Closed-form bounds for a 16-site piece of the square lattice in the Hubbard model

The sites, with one orbital each, lie on a square grid:

 1   2   3   4
 5       6   7   8   9
        10  11  12  13
            14  15  16

The 21 nearest-neighbour bonds are 1–2–3–4, 6–7–8–9, 10–11–12–13, 14–15–16, 1–5, 3–6, 4–7, 6–10, 7–11, 8–12, 9–13, 11–14, 12–15 and 13–16. The Hamiltonian is H = −t Σ hᵢⱼ + U Σ nᵢ↑nᵢ↓, where hᵢⱼ = Σσ (c†ᵢσ cⱼσ + h.c.) hops along a bond. Here t = 1 and U = 2.4, so energies are in units of t.

We bracket E₀, the lowest energy of this finite lattice model with 16 electrons, from the bond graph and its spectrum. Working figures are rounded, while bounds come from interval arithmetic.

Bounds are rounded outwards (lower ones down, upper ones up), and working figures to the nearest. Gaps and percentages come from the printed bounds, and a percentage after “at least” is rounded down.

The graph is bipartite, with the eight sites 1, 3, 7, 9, 10, 12, 14 and 16 on one sublattice and eight on the other, so by Lieb's theorem the ground state has spin 0. Its adjacency matrix A has two zero eigenvalues, and the others are ±x, where y = x² solves y⁷ − 21y⁶ + 158y⁵ − 548y⁴ + 934y³ − 750y² + 240y − 18 = 0. So x = 3.03502, 2.27654, 1.62263, 1.47505, 1.07168, 0.73712 and 0.32476. Dropping the repulsion gives E₀ ≥ −2Σx ≥ −21.086.

At half filling the repulsion equals 1.2Σ(nᵢ − 1)². Give each site all of its repulsion and half of each hop. Its d neighbours act as one orbital with hopping √d/2, so that star's lowest energy is 0.6 − √(0.36 + d). With one of degree 1, seven of degree 2, five of degree 3 and three of degree 4, E₀ ≥ −0.5662 − 7×0.9363 − 5×1.2331 − 3×1.4881 = −17.7501.

Langer and Mattis's bound splits H − 9.6 by spin, into two copies of Tσ + 0.6Σsᵢ(nᵢσ − ½), where Tσ is one spin's hopping and sᵢ = 2nᵢ,−σ − 1 = ±1 is conserved. With s the diagonal matrix of those signs, each is at least −½tr√(A² + 0.36 − 0.6(As + sA)). Changing sign on one sublattice reverses only the last term, so by concavity it can be dropped:
E₀ ≥ 9.6 − tr√(A² + 0.36) ≈ 9.6 − 2(3.0938 + 2.3543 + 1.7300 + 1.5924 + 1.2282 + 0.9504 + 0.6823) − 2×0.6 = −14.8628, and the certified bound is E₀ ≥ −14.863.

Counting closed walks avoids the eigenvalues. From tr A² = 42, Jensen's inequality gives E₀ ≥ 9.6 − 16√(21/8 + 0.36) ≥ −18.044. The graph has 21 bonds, 40 two-bond paths, 78 three-bond paths, 17 three-armed stars, six 4-cycles, 29 tailed 4-cycles and six 6-cycles, so tr A⁴ = 2×21 + 4×40 + 8×6 = 250 and tr A⁶ = 2×21 + 12×40 + 6×78 + 12×17 + 48×6 + 12×29 + 12×6 = 1902. The Gauss rule with these moments of y = x² has nodes at the roots of 559y² − 4983y + 4346, 0.9799 and 7.9343, with weights 12.2151 and 3.7849. It can only overestimate √(y + 0.36), whose fourth derivative is negative, so E₀ ≥ −15.440, which recovers 82% of the 3.181 that Jensen lost.

For upper bounds, let the two spins fill the negative levels of −A with opposite staggered potentials ±Δ. At Δ = 0.7, with ω = √(x² + Δ²), each eigenvalue ±x contributes −x²/ω to the hopping energy and Δ/ω to the total staggered moment.

x | eigenvalues | ω | x²/ω | Δ/ω
3.03502 | 2 | 3.1147 | 2.9574 | 0.2247
2.27654 | 2 | 2.3817 | 2.1760 | 0.2939
1.62263 | 2 | 1.7672 | 1.4899 | 0.3961
1.47505 | 2 | 1.6327 | 1.3326 | 0.4287
1.07168 | 2 | 1.2800 | 0.8973 | 0.5469
0.73712 | 2 | 1.0165 | 0.5345 | 0.6886
0.32476 | 2 | 0.7717 | 0.1367 | 0.9071
0.00000 | 2 | 0.7000 | 0.0000 | 1.0000

The hopping energy is −19.0488, and the moment per site is m = 0.56075. Each site's double occupancy is (1 − mᵢ²)/4, and uneven moments only lower the total, so this spin-density wave's repulsion is at most 9.6(1 − m²) ≈ 6.5814, and E₀ ≤ −12.467. A self-consistent unrestricted determinant reaches −12.512, with |n↑ − n↓| = 0.67 (5), 0.63 (14), 0.62 (9), 0.61 (4), 0.58 (12, 16), 0.54 (10), 0.53 (6), 0.52 (2), 0.51 (13), 0.50 (8, 15), 0.47 (7), 0.45 (1, 11) and 0.43 (3) on the sites in brackets.

A product of singlets puts the two-electron ground state on 1–5, 2–3, 4–7, 6–10, 8–9, 11–14, 12–15 and 13–16 (1.2 − √5.44 = −1.1324 each). The other 13 bonds average to zero, so E₀ ≤ −9.059.

With the unrestricted determinant, −14.863 ≤ E₀ ≤ −12.512, a gap of 19% of that state's binding energy from separate sites. A matrix-product state of bond dimension 200 reaches −13.532, so at least 43% of that gap is on the upper side. Redoing the closed-form constructions at other U gives:

U | E₀ ≥ | ≤ spin-density wave | ≤ product of singlets | gap to the best of these
0.5 | −19.450 | −19.125 | −14.124 | 1.7%
1 | −18.025 | −17.200 | −12.492 | 4.8%
2 | −15.664 | −13.667 | −9.888 | 15%
4 | −12.260 | −8.951 | −6.627 | 37%
8 | −8.305 | −5.004 | −3.777 | 66%
16 | −4.851 | −2.591 | −1.969 | 87%